Counting the vibrational levels of ⁹Be–²⁰Ne

Let ρ = r/(4.3 Å) > 0 be the scaled separation in ⁹Be–²⁰Ne, and u = 1/ρ. Without rotation, in cm⁻¹,

H = −B d²/dρ² + V, B = 0.1468, V = −11.9u⁶ − 48.5u⁸ + 44.9u¹⁰.

B belongs to the reduced mass 6.212 daltons. V was fitted to counterpoise-corrected CCSD(T) energies in a diffuse triple-zeta basis from 3.7 to 8.9 Å (rms error 2% of the depth), so its coefficients are not the true long-range constants. The rounded numbers define H, whose continuum starts at 0.

Bound the number N of negative eigenvalues, and the scattering length of this model. All claims are about this model, not about experiment.

Bounds on the scattering length, and figures marked "at least" or "at most", are rounded outwards (lower ones down, upper ones up).

The substitution ψ(ρ) = ρφ(u) turns ⟨H⟩/B into ∫(φ′² + qφ²)du, where bound states have φ(0) = 0, and

q = V/(Bu⁴) ≈ −81.06u² − 330.4u⁴ + 305.9u⁶.

The long tail is now a finite well, since q ≥ 0 beyond u ≈ 1.13412. Bargmann's bound is the integral of u|q| over that well, about 33.53 + 117.17 − 104.64 = 46.06, so N ≤ 46.

The curve Au¹⁰ − Cu⁶ is solvable at zero energy, by u·exp(−√(A/B)u⁴/4) times Laguerre polynomials, and gains a level each time C/√(AB) passes 5, 13, 21, …. It lies under V for A = 19 and C = 34.61, as 22.71 − 48.5u² + 25.9u⁴ ≥ 0. Then C/√(AB) = 20.72, so N ≤ 2.

By Sturm's oscillation theorem, N is the number of nodes of the solution of φ″ = qφ that decays into the repulsive wall; it need not vanish at u = 0. Enclose q between staircases and integrate from a point beyond which q ≥ 0. The higher staircase, started with φ = 0, raises H and can only lose nodes. The lower one, started with φ′ = 0, can only gain them. On 5 steps of 0.23, with the phase 0.23√(−q) of each step in units of π:

u | q at most | phase | nodes so far | q at least | phase | nodes so far
1.15 to 0.92 | 23 | – | 0 | −120 | 0.80 | 1
0.92 to 0.69 | −80 | 0.65 | 0 | −120 | 0.80 | 2
0.69 to 0.46 | −29 | 0.39 | 1 | −81 | 0.66 | 2
0.46 to 0.23 | −5 | 0.16 | 1 | −30 | 0.40 | 3
0.23 to 0 | 0 | – | 1 | −6 | 0.18 | 3

These staircases give 1 ≤ N ≤ 3. Once the two counts agree, no level crosses zero between the staircases, and the scattering length −4.3φ′(0)/φ(0) Å lies between theirs. Starting from u = 1.5:

steps | N | scattering length (Å) | time
16 | 2 | [−18, 11] | 20 ms
64 | 2 | [2.8, 6.4] | 70 ms
256 | 2 | [4.38, 5.26] | 10 ms
1024 | 2 | [4.72, 4.95] | 50 ms
4096 | 2 | [4.810, 4.863] | 200 ms

So ⁹Be–²⁰Ne has exactly 2 vibrational levels in this model. Bargmann's integral is 23.0 times that, and the solvable curve is sharp. The semiclassical count, the integer part of ∫√(−q)du/π + 3/8 = 2.606, is right. Gribakin and Flambaum's estimate of the length is 6.16725(1 − tan 2.1061211π) = 4.031 Å, which is too low by at least 0.77 Å. Some other isotopes, with 4096 steps:

pair | B | semiclassical | N | scattering length (Å)
⁹Be–²¹Ne | 0.1446 | 2.62 | 2 | [4.457, 4.514]
⁹Be–²²Ne | 0.1426 | 2.64 | 2 | [4.111, 4.172]

Gaps and ratios use the printed bounds unless stated. Intermediate decimals and uncertified values are each rounded from full precision.